# Superexchange as a rigorous lower bound: 8 electrons in 6 orbitals of hydrazoic acid with its N2–N3 bond stretched to 2.10 Å

Hydrazoic acid (HN₃, SMILES N=[N+]=[N-], with its heavy atoms numbered from the left), with its N2–N3 bond stretched from 1.12 to 2.10 Å. It lies in the xy plane. Bond lengths in Å: N1–N2 1.19. We keep 8 electrons in 6 atom-centred combinations of RHF/def2-SVP orbitals, and freeze the other 14. They are 1 = p(N2), 2 = p(N3), 3 = pz(N3), 4 = sp(N1), 5 = pz(N1), 6 = pz(N2). Only the Coulomb integrals (pp|qq) and the larger exchange integrals (pq|pq) are kept, and the mean field of the others is included in h.

H = Σ h_pq E_pq + ½ Σ (pq|rs) (E_pq E_rs − δ_qr E_ps), where E_pq = a†_p↑ a_q↑ + a†_p↓ a_q↓. It is defined by these rounded integrals, in units of 10 millihartree, with h_pq = h_qp and (pq|rs) = (qp|rs) = (rs|pq). Any others are zero.
h11 = −299, h22 = −267, h33 = −266, h44 = −318, h55 = −306, h66 = −302, h12 = −5, h14 = −15, h24 = 3, h35 = 1, h36 = −3, h56 = −18
(11|11) = 69, (11|22) = 25, (11|33) = 24, (11|44) = 35, (11|55) = 38, (11|66) = 64, (22|22) = 64, (22|33) = 60, (22|44) = 17, (22|55) = 18, (22|66) = 25, (33|33) = 69, (33|44) = 15, (33|55) = 16, (33|66) = 24, (44|44) = 79, (44|55) = 65, (44|66) = 35, (55|55) = 73, (55|66) = 39, (66|66) = 75
(16|16) = 4, (23|23) = 3, (45|45) = 7

Proved bounds are rounded outwards, and the gaps between them come from the printed numbers. Means, estimates and other approximate numbers below are rounded one at a time, so a list of them can miss its exact total in the last digit, and one that shows as zero may just be small. The bounds and gains that are used to compare choices come from unrounded coefficients, so a proof with rounded ones can differ from them. Choices that are combined are tuned again together, so their gains do not simply add.

The aim is to bound the lowest energy E of 8 electrons from below, starting from the limit of weak hopping. Write n_p = E_pp, T_pq = E_pq + E_qp and S_p for the spin in orbital p, with numbers in place of subscripts, as in T12.

## Charges, spins and hops

An exchange integral K = (pq|pq) contributes −2K S_p·S_q − ½ K n_p n_q, and also moves a pair between the occupations (n_p, n_q) = (2, 0) and (0, 2) with the amplitude K. Adding K to the energy of each of those two makes that pair hopping a square. Dropping these squares leaves
H ≥ D − 5 T12 − 15 T14 + 3 T24 + T35 − 3 T36 − 18 T56 − 8 S1·S6 − 6 S2·S3 − 14 S4·S5,
where D depends only on the occupations. It is Σ h_pp n_p, plus (pp|pp) for each doubly occupied orbital, plus ((pp|qq) − ½ K) n_p n_q for each p < q, less K where they hold (2, 0) or (0, 2).

Writing the occupations of orbitals 1 to 6 in a row, D is lowest for 112211, where it is −1385. If the hops t T_pq between two singly occupied orbitals lead to occupations that are higher by Δ and Δ′, second-order perturbation theory lowers their singlet by J ≈ 2t²/Δ + 2t²/Δ′. That is Anderson's superexchange, which is an estimate and not a bound.

| hop | t | rise in D | estimated J |
| --- | --- | --- | --- |
| T12 | −5 | 33 (to 202211), 47 (to 022211) | 2.58 |
| T14 | −15 | 38.5 (to 212111) | none |
| T24 | 3 | 59.5 (to 122111) | none |
| T35 | 1 | 45.5 (to 111221) | none |
| T36 | −3 | 37.5 (to 111212) | none |
| T56 | −18 | 36 (to 112220), 27 (to 112202) | 42.00 |

## A trial state

H is small enough to diagonalize numerically, so we use the ground state to choose the total spin and up to six ways to pair the spins. Start from a spin state Φ with the occupations 112211, creating the electrons in the order of their orbitals. A bracket [pq] means that the spins of p and q are ↑↓ − ↓↑. Then mix in the hops, with amplitudes that are tuned between 0 and twice the estimate −t/Δ, and rounded:
Φ = 10[12][56] + [15][26]
X = 0.16 E12 + 0.13 E21 + 0.42 E14 − 0.09 E24 − 0.04 E53 + 0.07 E63 + 0.44 E56 + 0.34 E65
ψ = (1 + X + X²/2) Φ
Summing exactly over its determinants gives, for the main couplings and hops,
⟨S1·S6⟩ ≈ 0.03, ⟨S5·S6⟩ ≈ −0.54
⟨T12⟩ ≈ 0.85, ⟨T14⟩ ≈ 0.64, ⟨T56⟩ ≈ 1.74
The hops contribute −46.927 to its energy and the rest of H −1369.173, both rounded up, so E ≤ −1416.10.

## Completing the square on each hop

When orbitals p and q hold two electrons, T_pq connects only their singlet |s⟩ to |20⟩ and |02⟩, each with the amplitude √2. For any α, α′ > 0 take the vectors x = α|20⟩ + √2 t|s⟩ and y = α′|02⟩ + √2 t|s⟩. The nonnegative operator xx†/α + yy†/α′ is then that part of t T_pq, plus α|20⟩⟨20| + α′|02⟩⟨02| + J|s⟩⟨s|. When they hold one or three electrons, T_pq has the eigenvalues ±1, so t T_pq + |t| ≥ 0. Altogether,
t T_pq ≥ −F(n_p, n_q) − J |s⟩⟨s|, with J = 2t²/α + 2t²/α′,
where F(2, 0) = α, F(0, 2) = α′, F = |t| when n_p + n_q is odd, and F = 0 otherwise. On singly occupied orbitals |s⟩⟨s| = ¼ − S_p·S_q.

A larger α gives a smaller J, but it is taken from the energy of the ionic occupations, which mustn't sink below the rest. So α can be about Δ, less |t| for each other hop that the transfer leaves with an odd number of electrons, plus the spin energy that the transfer destroys. Occupations with two transfers limit the sum of two α, and at a fixed sum, Σ t²/α is least with each α in proportion to |t|. These values were tuned numerically, and each J is rounded up. To allow for rounding, the tuning for a proof keeps 1.5 millihartree to spare on all the occupations but those of Φ.

| hop | Σ of the sizes of the other hops at its ends | α | α′ | J |
| --- | --- | --- | --- | --- |
| T12 | 18 | 33 | 14 | 5.09 |
| T14 | 8 | 69 | 20 | 29.03 |
| T24 | 20 | 23 | 15 | 1.99 |
| T35 | 21 | 3.1 | 19 | 0.76 |
| T36 | 19 | 3.8 | 56 | 5.06 |
| T56 | 4 | 35 | 56 | 30.09 |

A hop that has an odd number of electrons in 112211 itself would lose a whole |t| there. But its two values of F need only have a product of at least t², so move most of the cost to the other side:
T14: F(2, 1) = 22 and F(1, 2) = 10.23
T24: F(2, 1) = 6.2 and F(1, 2) = 1.46
T35: F(1, 2) = 1.9 and F(2, 1) = 0.53
T36: F(1, 2) = 4.6 and F(2, 1) = 1.96

Now H is at least D − Σ F plus spin terms. These are −J/4 for each hop whose orbitals are both singly occupied, and the Heisenberg model
5.09 S1·S2 + 29.03 S1·S4 − 8 S1·S6 − 6 S2·S3 + 1.99 S2·S4 + 0.76 S3·S5 + 5.06 S3·S6 − 14 S4·S5 + 30.09 S5·S6

## Bounding the spins

In 112211 only orbitals 1, 2, 5 and 6 have spins, so concentrate on the couplings among those, and bound each of the others by itself. Each S_p·S_q lies between −¾ and ¼, which gives about −28.39. But a spin can't satisfy all its couplings at once, so split the model into clusters and bound each whole. Three spins with the couplings a, b and c have their lowest doublet at −(a + b + c)/4 − ½ √(a² + b² + c² − ab − bc − ca), because adding (a + b + c)/4 leaves an operator whose square is constant on doublets. The formula for three spins also gives the lowest singlet of four spins, with a, b, c = J12 + J34, J13 + J24, J14 + J23 in terms of their couplings. Every level of four spins that isn't a singlet appears among the four states with one spin down.

- 5.09 S1·S2 − 8 S1·S6 + 30.09 S5·S6 has a, b, c = 35.18, 0, −8, so the lowest singlet is near −26.69, the lowest state with one spin down near −21.66 and the state with all spins up near 6.80. It is at least −26.69.

With −J/4 for each hop between lone spins, summed and rounded down, the spin terms in 112211 are at least −26.69 − 8.8 = −35.49.

## Checking the occupations

An empty or doubly occupied orbital has no spin, so it drops out of its clusters, and what is left of each is bounded in the same way, rounding down. What remains is a classical problem: to find the lowest total among the 90 ways to occupy the orbitals. The closest contenders are these.

| occupations | D − D(112211) | Σ F | spin terms, at least | total |
| --- | --- | --- | --- | --- |
| 112211 | 0 | 14.18 | −35.49 | −49.67 |
| 121211 | 2 | 15.23 | −36.27 | −49.5 |
| 021212 | 9 | 56.6 | −0.76 | −48.36 |
| 121121 | 18 | 31.1 | −36.11 | −49.21 |
| 212120 | 20 | 65.8 | −2 | −47.8 |
| 112202 | 27 | 70.79 | −5.1 | −48.89 |
| 121202 | 28 | 76.83 | 0 | −48.83 |
| 202211 | 33 | 50.49 | −30.1 | −47.59 |
| 120122 | 67 | 86.2 | −29.04 | −48.24 |
| 221021 | 69 | 111.9 | −5.07 | −47.97 |

The other 80 have totals of at least −46.1. Hence E ≥ −1385 − 49.67 = −1434.67.

The lower bound is at most 18.57 below the upper bound. Evaluating each nonnegative part in ψ shows where that slack lies.

| part | slack |
| --- | --- |
| the squares for T12 | 1.77 |
| the squares for T14 | 2.07 |
| the squares for T56 | 1.98 |
| the squares for the weaker hops | 3.02 |
| the squares for pair hopping | 0.82 |
| the bounds on the spin terms | 0.38 |
| occupations whose total isn't the lowest | 8.52 |
| rounding of the total and of the rows above | 0.01 |

## Letting α depend on the other orbitals

A transfer can cost much less once other electrons have moved, and a single α has to respect the cheapest case. The least rise in D for each of the main hops between lone spins, first from 112211 and then from any occupations with one electron at each of its ends, is: T12, 33 and −86; T56, 27 and −59.

The other orbitals' occupations commute with T_pq, so its squares may depend on them. When they differ from those in 112211, use other values β and β′ in place of α and α′. The singlet then costs 2t²/β + 2t²/β′, and any excess over J, rounded up, becomes F(1, 1).

With everything optimized again and nothing rounded, the bound would be about −1433.88 without any β. From there, using β for one hop would gain (computed, not proved): T12, 0.54; T56, 1.09. Doing it for all of these would gain 1.18. That is too little of the gap of 18.57 to be worth a second proof.

## Result

So −1434.67 ≤ E ≤ −1416.10 is proved for this Hamiltonian. The window is 18.57 wide (about 186 millihartree). Diagonalizing in floating point gives E ≈ −1417.68, which isn't part of the proof.

# The same method for 7 electrons in 5 orbitals of VF₂O₂²⁻ with its V–O5 bond stretched to 3.05 Å

VF₂O₂²⁻, tetrahedral at the metal, with its V–O5 bond stretched from 1.66 to 3.05 Å. We keep 7 electrons in 5 atom-centred combinations of ROHF/def2-SVP orbitals of the doublet, and freeze the other 52. They are 1 = p(O5), 2 = p(O4), 3 = sd(V→O5), 4 = p(O5→V), 5 = d(V). Only the Coulomb integrals (pp|qq) and the larger exchange integrals (pq|pq) are kept, and the mean field of the others is included in h.

H = Σ h_pq E_pq + ½ Σ (pq|rs) (E_pq E_rs − δ_qr E_ps), where E_pq = a†_p↑ a_q↑ + a†_p↓ a_q↓. It is defined by these rounded integrals, in units of 10 millihartree, with h_pq = h_qp and (pq|rs) = (qp|rs) = (rs|pq). Any others are zero.
h11 = −202, h22 = −175, h33 = −175, h44 = −202, h55 = −195, h23 = −7, h24 = 3, h25 = −5, h34 = −6, h35 = 2
(11|11) = 76, (11|22) = 14, (11|33) = 20, (11|44) = 65, (11|55) = 17, (22|22) = 66, (22|33) = 28, (22|44) = 16, (22|55) = 31, (33|33) = 47, (33|44) = 22, (33|55) = 54, (44|44) = 70, (44|55) = 19, (55|55) = 78
(14|14) = 4

The aim is to bound the lowest energy E of 7 electrons from below, starting from the limit of weak hopping.

## Charges, spins and hops

An exchange integral K = (pq|pq) contributes −2K S_p·S_q − ½ K n_p n_q, and also moves a pair between the occupations (n_p, n_q) = (2, 0) and (0, 2) with the amplitude K. Adding K to the energy of each of those two makes that pair hopping a square. Dropping these squares leaves
H ≥ D − 7 T23 + 3 T24 − 5 T25 − 6 T34 + 2 T35 − 8 S1·S4,
where D depends only on the occupations. It is Σ h_pp n_p, plus (pp|pp) for each doubly occupied orbital, plus ((pp|qq) − ½ K) n_p n_q for each p < q, less K where they hold (2, 0) or (0, 2).

Writing the occupations of orbitals 1 to 5 in a row, D is lowest for 22111, where it is −683.

| hop | t | rise in D | estimated J |
| --- | --- | --- | --- |
| T23 | −7 | 22 (to 21211) | none |
| T24 | 3 | 57 (to 21121) | none |
| T25 | −5 | 27 (to 21112) | none |
| T34 | −6 | 21 (to 22201), 48 (to 22021) | 4.93 |
| T35 | 2 | 16 (to 22210), 1 (to 22012) | 8.50 |

## A trial state

H is small enough to diagonalize numerically, so we use the ground state to choose the total spin and up to six ways to pair the spins. Start from a spin state Φ with the occupations 22111, creating the electrons in the order of their orbitals. A bracket [pq] means that the spins of p and q are ↑↓ − ↓↑, and any other lone spin is up. Then mix in the hops, with amplitudes that are tuned between 0 and twice the estimate −t/Δ, and rounded:
Φ = 10[34] + 9[35]
X = 0.34 E32 − 0.04 E42 + 0.17 E52 + 0.23 E34 + 0.14 E43 − 0.17 E35 − 0.6 E53
ψ = (1 + X + X²/2) Φ
Summing exactly over its determinants gives, for the main couplings and hops,
⟨S3·S4⟩ ≈ −0.28, ⟨S3·S5⟩ ≈ −0.30
⟨T23⟩ ≈ 0.76, ⟨T24⟩ ≈ −0.23, ⟨T25⟩ ≈ 0.48, ⟨T34⟩ ≈ 0.68, ⟨T35⟩ ≈ −1.26
The hops contribute −15.056 to its energy and the rest of H −677.047, both rounded up, so E ≤ −692.10.

## Completing the square on each hop

These values were tuned numerically, and each J is rounded up.

| hop | Σ of the sizes of the other hops at its ends | α | α′ | J |
| --- | --- | --- | --- | --- |
| T23 | 16 | 6 | 67 | 17.8 |
| T24 | 18 | 6.2 | 28 | 3.55 |
| T25 | 12 | 13 | 31 | 5.46 |
| T34 | 12 | 26 | 10 | 9.97 |
| T35 | 18 | 11 | 2.3 | 4.21 |

A hop that has an odd number of electrons in 22111 itself would lose a whole |t| there. But its two values of F need only have a product of at least t², so move most of the cost to the other side:
T23: F(1, 2) = 21 and F(2, 1) = 2.34
T24: F(1, 2) = 8.8 and F(2, 1) = 1.03
T25: F(1, 2) = 10 and F(2, 1) = 2.5

Now H is at least D − Σ F plus spin terms. These are −J/4 for each hop whose orbitals are both singly occupied, and the Heisenberg model
−8 S1·S4 + 17.8 S2·S3 + 3.55 S2·S4 + 5.46 S2·S5 + 9.97 S3·S4 + 4.21 S3·S5

## Bounding the spins

In 22111 only orbitals 3, 4 and 5 have spins, so concentrate on the couplings among those, and bound each of the others by itself. Each S_p·S_q lies between −¾ and ¼, which gives about −10.64. But a spin can't satisfy all its couplings at once, so split the model into clusters and bound each whole.

- 9.97 S3·S4 + 4.21 S3·S5 has a, b, c = 9.97, 4.21, 0, so the lowest doublet is near −7.88 and the state with all spins up near 3.55. It is at least −7.88.

With −J/4 for each hop between lone spins, summed and rounded down, the spin terms in 22111 are at least −7.88 − 3.55 = −11.43.

## Checking the occupations

What remains is a classical problem: to find the lowest total among the 30 ways to occupy the orbitals. The closest contenders are these.

| occupations | D − D(22111) | Σ F | spin terms, at least | total |
| --- | --- | --- | --- | --- |
| 22111 | 0 | 5.87 | −11.43 | −17.3 |
| 22012 | 1 | 15.33 | 0 | −14.33 |
| 12022 | 3 | 18.3 | 0 | −15.3 |
| 22210 | 16 | 31.03 | 0 | −15.03 |
| 22201 | 21 | 36.7 | 0 | −15.7 |
| 21211 | 22 | 29 | −9.03 | −16.03 |
| 21112 | 27 | 12 | −31.33 | −16.33 |
| 11122 | 29 | 26.8 | −17.8 | −15.6 |
| 10222 | 112 | 126 | 0 | −14 |

The other 21 have totals of at least −13.27. Hence E ≥ −683 − 17.3 = −700.3.

The lower bound is at most 8.20 below the upper bound.

| part | slack |
| --- | --- |
| the squares for T23 | 0.02 |
| the squares for T24 | 0.65 |
| the squares for T25 | 0.39 |
| the squares for T34 | 3.20 |
| the squares for T35 | 0.40 |
| the squares for pair hopping | 0.18 |
| the bounds on the spin terms | 1.34 |
| occupations whose total isn't the lowest | 2.01 |
| rounding of the total and of the rows above | 0.01 |

## Letting α depend on the other orbitals

The least rise in D for each of the main hops between lone spins, first from 22111 and then from any occupations with one electron at each of its ends, is: T34, 21 and −30; T35, 1 and −5.

The other orbitals' occupations commute with T_pq, so its squares may depend on them. When they differ from those in 22111, use other values β and β′ in place of α and α′.

With everything optimized again and nothing rounded, the bound would be about −699.31 without any β. From there, using β for one hop would gain (computed, not proved): T34, 2.41; T35, 0.58. Doing it for all of these would gain 2.42. A hop can help with others though not alone, so start from all of them, and leave out each in turn, smallest gain first, if nine tenths of that total remains. Do it for T34.

| hop | α | α′ | J | β, β′ and F(1, 1) |
| --- | --- | --- | --- | --- |
| T23 | 5.3 | 71 | 19.88 | none |
| T24 | 11 | 25 | 2.36 | none |
| T25 | 10 | 28 | 6.79 | none |
| T34 | 18 | 51 | 5.42 | 54, 9.2, 3.74 |
| T35 | 11 | 2.2 | 4.37 | none |

T23: F(1, 2) = 19 and F(2, 1) = 2.58
T24: F(1, 2) = 7.4 and F(2, 1) = 1.22
T25: F(1, 2) = 7.8 and F(2, 1) = 3.21

The clusters become
- 5.42 S3·S4 + 4.37 S3·S5 has a, b, c = 5.42, 4.37, 0, so the lowest doublet is near −4.94 and the state with all spins up near 2.45. It is at least −4.94.

With −J/4 for each hop between lone spins, summed and rounded down, the spin terms in 22111 are at least −4.94 − 2.45 = −7.39.

| occupations | D − D(22111) | Σ F | spin terms, at least | total |
| --- | --- | --- | --- | --- |
| 22111 | 0 | 7.01 | −7.39 | −14.4 |
| 22012 | 1 | 14.72 | 0 | −13.72 |
| 12121 | 2 | 11.79 | −4.38 | −14.17 |
| 12022 | 3 | 16.7 | 0 | −13.7 |
| 22201 | 21 | 34.21 | 0 | −13.21 |
| 21211 | 22 | 27 | −9.16 | −14.16 |
| 21112 | 27 | 13.54 | −27.67 | −14.21 |
| 11122 | 29 | 23.2 | −19.88 | −14.08 |
| 22021 | 48 | 61.51 | 0 | −13.51 |
| 21202 | 71 | 83.8 | 0 | −12.8 |

The other 20 have totals of at least −12.22. Hence E ≥ −683 − 14.4 = −697.4.

The lower bound is at most 5.30 below the upper bound.

| part | slack |
| --- | --- |
| the squares for T23 | 0.04 |
| the squares for T24 | 0.95 |
| the squares for T25 | 0.69 |
| the squares for T34 | 1.68 |
| the squares for T35 | 0.45 |
| the squares for pair hopping | 0.18 |
| the bounds on the spin terms | 0.59 |
| occupations whose total isn't the lowest | 0.71 |
| rounding of the total and of the rows above | 0.01 |

## Result

So −697.40 ≤ E ≤ −692.10 is proved for this Hamiltonian. The window is 5.30 wide (about 53 millihartree). Diagonalizing in floating point gives E ≈ −692.21, which isn't part of the proof.

# The same method for 8 electrons in 6 orbitals of CrS₂

CrS₂, linear at the metal. It lies along z. Bond lengths in Å: Cr–S2, Cr–S3 2.05. We keep 8 electrons in 6 atom-centred combinations of ROHF/def2-SVP orbitals of the triplet, and freeze the other 48. They are 1 = sp(S2), 2 = sp(S3), 3 = dyz(Cr), 4 = py(S2), 5 = py(S3), 6 = dz²(Cr). Only the Coulomb integrals (pp|qq) and the larger exchange integrals (pq|pq) are kept, and the mean field of the others is included in h.

H = Σ h_pq E_pq + ½ Σ (pq|rs) (E_pq E_rs − δ_qr E_ps), where E_pq = a†_p↑ a_q↑ + a†_p↓ a_q↓. It is defined by these rounded integrals, in units of 5 millihartree, with h_pq = h_qp and (pq|rs) = (qp|rs) = (rs|pq). Any others are zero.
h11 = −477, h22 = −477, h33 = −496, h44 = −424, h55 = −424, h66 = −492, h12 = 1, h16 = 9, h26 = 9, h34 = −13, h35 = 13, h45 = −5
(11|11) = 116, (11|22) = 21, (11|33) = 41, (11|44) = 86, (11|55) = 23, (11|66) = 41, (22|22) = 116, (22|33) = 41, (22|44) = 23, (22|55) = 86, (22|66) = 41, (33|33) = 143, (33|44) = 52, (33|55) = 52, (33|66) = 130, (44|44) = 91, (44|55) = 27, (44|66) = 50, (55|55) = 91, (55|66) = 50, (66|66) = 134
(14|14) = 13, (25|25) = 13

The aim is to bound the lowest energy E of 8 electrons from below, starting from the limit of weak hopping.

## Charges, spins and hops

An exchange integral K = (pq|pq) contributes −2K S_p·S_q − ½ K n_p n_q, and also moves a pair between the occupations (n_p, n_q) = (2, 0) and (0, 2) with the amplitude K. Adding K to the energy of each of those two makes that pair hopping a square. Dropping these squares leaves
H ≥ D + T12 + 9 T16 + 9 T26 − 13 T34 + 13 T35 − 5 T45 − 26 S1·S4 − 26 S2·S5,
where D depends only on the occupations. It is Σ h_pp n_p, plus (pp|pp) for each doubly occupied orbital, plus ((pp|qq) − ½ K) n_p n_q for each p < q, less K where they hold (2, 0) or (0, 2).

Writing the occupations of orbitals 1 to 6 in a row, D is lowest for 221111, where it is −2329.

| hop | t | rise in D | estimated J |
| --- | --- | --- | --- |
| T12 | 1 | blocked | none |
| T16 | 9 | 129.5 (to 121112) | none |
| T26 | 9 | 129.5 (to 211112) | none |
| T34 | −13 | 70 (to 222011), 47 (to 220211) | 12.02 |
| T35 | 13 | 70 (to 222101), 47 (to 220121) | 12.02 |
| T45 | −5 | 51 (to 221201), 51 (to 221021) | 1.96 |

## A trial state

H is small enough to diagonalize numerically, so we use the ground state to choose the total spin and up to six ways to pair the spins. Start from a spin state Φ with the occupations 221111, creating the electrons in the order of their orbitals. A bracket [pq] means that the spins of p and q are ↑↓ − ↓↑, and any other lone spin is up. Then mix in the hops, with amplitudes that are tuned between 0 and twice the estimate −t/Δ, and rounded:
Φ = [34] + [35]
X = −0.08 E61 − 0.08 E62 + 0.15 E34 + 0.27 E43 − 0.15 E35 − 0.27 E53 + 0.2 E45 + 0.2 E54
ψ = (1 + X + X²/2) Φ
Summing exactly over its determinants gives, for the main couplings and hops,
⟨S3·S4⟩ ≈ −0.41, ⟨S3·S5⟩ ≈ −0.41, ⟨S4·S5⟩ ≈ 0.21
⟨T16⟩ ≈ −0.14, ⟨T26⟩ ≈ −0.14, ⟨T34⟩ ≈ 0.94, ⟨T35⟩ ≈ −0.94, ⟨T45⟩ ≈ −0.06
The hops contribute −26.618 to its energy and the rest of H −2317.612, both rounded up, so E ≤ −2344.23.

## Completing the square on each hop

These values were tuned numerically, and each J is rounded up.

| hop | Σ of the sizes of the other hops at its ends | α | α′ | J |
| --- | --- | --- | --- | --- |
| T12 | 18 | 0.78 | 0.78 | 5.13 |
| T16 | 10 | 4.3 | 141 | 38.83 |
| T26 | 10 | 4.3 | 141 | 38.83 |
| T34 | 18 | 61 | 40 | 14 |
| T35 | 18 | 61 | 40 | 14 |
| T45 | 26 | 20 | 20 | 5 |

A hop that has an odd number of electrons in 221111 itself would lose a whole |t| there. But its two values of F need only have a product of at least t², so move most of the cost to the other side:
T16: F(1, 2) = 25 and F(2, 1) = 3.24
T26: F(1, 2) = 25 and F(2, 1) = 3.24

Now H is at least D − Σ F plus spin terms. These are −J/4 for each hop whose orbitals are both singly occupied, and the Heisenberg model
5.13 S1·S2 − 26 S1·S4 + 38.83 S1·S6 − 26 S2·S5 + 38.83 S2·S6 + 14 S3·S4 + 14 S3·S5 + 5 S4·S5

## Bounding the spins

In 221111 only orbitals 3, 4, 5 and 6 have spins, so concentrate on the couplings among those, and bound each of the others by itself. Each S_p·S_q lies between −¾ and ¼, which gives about −24.75. But a spin can't satisfy all its couplings at once, so split the model into clusters and bound each whole.

- 14 S3·S4 + 14 S3·S5 + 5 S4·S5 has a, b, c = 14, 14, 5, so the lowest doublet is near −12.75 and the state with all spins up near 8.25. It is at least −12.75.

With −J/4 for each hop between lone spins, summed and rounded down, the spin terms in 221111 are at least −12.75 − 8.25 = −21.

## Checking the occupations

What remains is a classical problem: to find the lowest total among the 90 ways to occupy the orbitals. The closest contenders are these.

| occupations | D − D(221111) | Σ F | spin terms, at least | total |
| --- | --- | --- | --- | --- |
| 221111 | 0 | 6.48 | −21 | −27.48 |
| 220112 | 4 | 26 | −5 | −27 |
| 222110 | 13 | 34.6 | −5 | −26.6 |
| 210122 and one more with the same numbers | 58 | 84 | 0 | −26 |
| 222200 and one more with the same numbers | 64 | 89.6 | 0 | −25.6 |
| 210221 and one more with the same numbers | 96 | 84.24 | −38.84 | −27.08 |
| 110222 | 114 | 130 | −5.14 | −21.14 |
| 200222 and one more with the same numbers | 196 | 221.78 | 0 | −25.78 |

The other 78 have totals of at least −19.08. Hence E ≥ −2329 − 27.48 = −2356.48.

The lower bound is at most 12.25 below the upper bound.

| part | slack |
| --- | --- |
| the squares for T12 | 0.00 |
| the squares for T16 | 2.04 |
| the squares for T26 | 2.04 |
| the squares for T34 | 1.64 |
| the squares for T35 | 1.64 |
| the squares for T45 | 1.23 |
| the squares for pair hopping | 0.74 |
| the bounds on the spin terms | 0.02 |
| occupations whose total isn't the lowest | 2.90 |

## Letting α depend on the other orbitals

The least rise in D for each of the main hops between lone spins, first from 221111 and then from any occupations with one electron at each of its ends, is: T34, 47 and −148; T35, 47 and −148; T45, 51 and −75.

The other orbitals' occupations commute with T_pq, so its squares may depend on them. When they differ from those in 221111, use other values β and β′ in place of α and α′.

With everything optimized again and nothing rounded, the bound would be about −2356.01 without any β. From there, using β for one hop would gain (computed, not proved): T34, 1.93; T35, 1.93; T45, 0.00. Doing it for all of these would gain 2.78. A hop can help with others though not alone, so start from all of them, and leave out each in turn, smallest gain first, if nine tenths of that total remains. Do it for T34 and T35.

| hop | α | α′ | J | β, β′ and F(1, 1) |
| --- | --- | --- | --- | --- |
| T12 | 0.94 | 0.94 | 4.26 | none |
| T16 | 4.5 | 163 | 37 | none |
| T26 | 4.5 | 163 | 37 | none |
| T34 | 53 | 48 | 13.42 | 34, 27, 9.04 |
| T35 | 53 | 48 | 13.42 | 34, 27, 9.04 |
| T45 | 44 | 44 | 2.28 | none |

T16: F(1, 2) = 35 and F(2, 1) = 2.32
T26: F(1, 2) = 35 and F(2, 1) = 2.32

The clusters become
- 13.42 S3·S4 + 13.42 S3·S5 + 2.28 S4·S5 has a, b, c = 13.42, 13.42, 2.28, so the lowest doublet is near −12.85 and the state with all spins up near 7.28. It is at least −12.85.

With −J/4 for each hop between lone spins, summed and rounded down, the spin terms in 221111 are at least −12.85 − 7.28 = −20.13.

| occupations | D − D(221111) | Σ F | spin terms, at least | total |
| --- | --- | --- | --- | --- |
| 221111 | 0 | 4.64 | −20.13 | −24.77 |
| 220112 | 4 | 26 | −2.28 | −24.28 |
| 222110 | 13 | 35 | −2.28 | −24.28 |
| 220211 and one more with the same numbers | 47 | 70.64 | 0 | −23.64 |
| 221201 and one more with the same numbers | 51 | 74.64 | 0 | −23.64 |
| 211121 and one more with the same numbers | 56 | 30.36 | −50.43 | −24.79 |
| 210122 and one more with the same numbers | 58 | 81 | 0 | −23 |
| 222200 and one more with the same numbers | 64 | 87 | 0 | −23 |
| 200222 and one more with the same numbers | 196 | 217.94 | 0 | −21.94 |

The other 75 have totals of at least −16. Hence E ≥ −2329 − 24.79 = −2353.79.

The lower bound is at most 9.56 below the upper bound.

| part | slack |
| --- | --- |
| the squares for T12 | 0.00 |
| the squares for T16 | 1.18 |
| the squares for T26 | 1.18 |
| the squares for T34 | 1.59 |
| the squares for T35 | 1.59 |
| the squares for T45 | 1.31 |
| the squares for pair hopping | 0.74 |
| the bounds on the spin terms | 0.02 |
| occupations whose total isn't the lowest | 1.96 |
| rounding of the total and of the rows above | −0.01 |

## Result

So −2353.79 ≤ E ≤ −2344.23 is proved for this Hamiltonian. The window is 9.56 wide (about 48 millihartree). Diagonalizing in floating point gives E ≈ −2344.51, which isn't part of the proof.